Delsarte–Yudin bounds for 20 particles on the sphere S³ with the attractive–repulsive power law r³ − 2r²

N = 20 classical particles lie on the unit sphere in ℝ⁴, and r is the chord between two. The energy E sums r³ − 2r² over all 190 pairs, and E₀ is its minimum. Particles may coincide.

Bounds are rounded outwards (lower ones down, upper ones up). Gaps and the slack on the trial come from the printed bounds.

Write r³ − 2r² as f(t), with t = x·y = 1 − r²/2. The zonal polynomials of S³ are P₁ = t, P₂ = (4t² − 1)/3, P₃ = 2t³ − t, P₄ = (16t⁴ − 12t² + 1)/5, P₅ = (16t⁵ − 16t³ + 3t)/3, … By the addition theorem, each structure factor S_k = 1 + (1/10) Σ_pairs P_k(t) is a sum of squares. For h = Σ c_k P_k,
E = 200 c₀ − 10 h(1) + Σ_pairs (f − h) + 10 Σ_(k≥1) c_k S_k,
so E₀ ≥ 200 c₀ − 10 h(1) if h ≤ f and c₁, c₂, … ≥ 0. Numerically f = −0.896 − 0.139 P₁ + 0.847 P₂ + 0.116 P₃ + 0.0362 P₄ + 0.0153 P₅ + 0.00768 P₆ + … The negative P₁ term rules out h = f.

Linear programs find h, and interval arithmetic proves h ≤ f. The dual optimum (uncertified) gives a particle w partners at each contact point t, and its first negative S_k shows the least degree worth trying next.
degree | t (w) with w ≥ 0.01 | f(t) | lower bound | next S_k ≤ −0.002 (k ≤ 20) | seconds
1 | 0.111 (19) | −1.185 | −225.2 | S₂ = −5.0 | 0.03
2 | 0.459 (19) | −1.039 | −197.4 | S₃ = −4.0 | 0.03
3 | 0.101 (11.4), 0.716 (7.6) | −1.185, −0.708 | −189.04 | S₆ = −1.4 | 0.04
6 | 0.053 (9.5), 0.554 (7), 0.857 (2.5) | −1.181, −0.942, −0.419 | −188.74 | S₁₀ = −0.62 | 0.05
10 | 0.063 (9.1), 0.479 (6.2), 0.834 (3.6) | −1.183, −1.02, −0.473 | −188.73 | – | 0.06

The best of 300 descents has, numerically, 6 kinds of site (4 + 4 + 4 + 4 + 2 + 2), with t from −0.497 to 0.842. Its S_k start 5.7, 0.11, 0.45, 0.20, 0.13, 0.71. Its verified energy gives −188.73 ≤ E₀ ≤ −185.34. Random positions average −170.19, so the correlation energy (the amount that the upper bound saves) is 15.15. Relative to the correlation energy, the gap is 263% at degree 1, 80% at 2, 24% at 3, 22% at 6 and 22% at 10.

A short certificate is exactly
h = −0.95 + 0.67 P₂ + 0.22 P₃,
with h ≤ f proved on 11 subintervals. It has h(1) = −0.06 against f(1) = 0, so E₀ ≥ −189.40. Its slack on the trial is 4.06. From unrounded values, the S_k supply 42.1% of that, including S₂ (17.8%) and S₃ (24.3%). The table shares out the rest, assigning the trial's pairs to the nearest local minimum of f − h.
t | P₂, P₃ | f | h | pairs | share of slack
0.084 | −0.324, −0.083 | −1.184 | −1.185 | 109 | 49.7%
0.705 | 0.329, −0.004 | −0.727 | −0.730 | 81 | 8.2%

The same h gives E₀ ≥ −0.475N² + 0.03N for every N.
N | lower | upper
18 | −153.36 | −150.09
19 | −170.91 | −167.25
20 | −189.40 | −185.34
21 | −208.85 | −204.35
22 | −229.24 | −224.30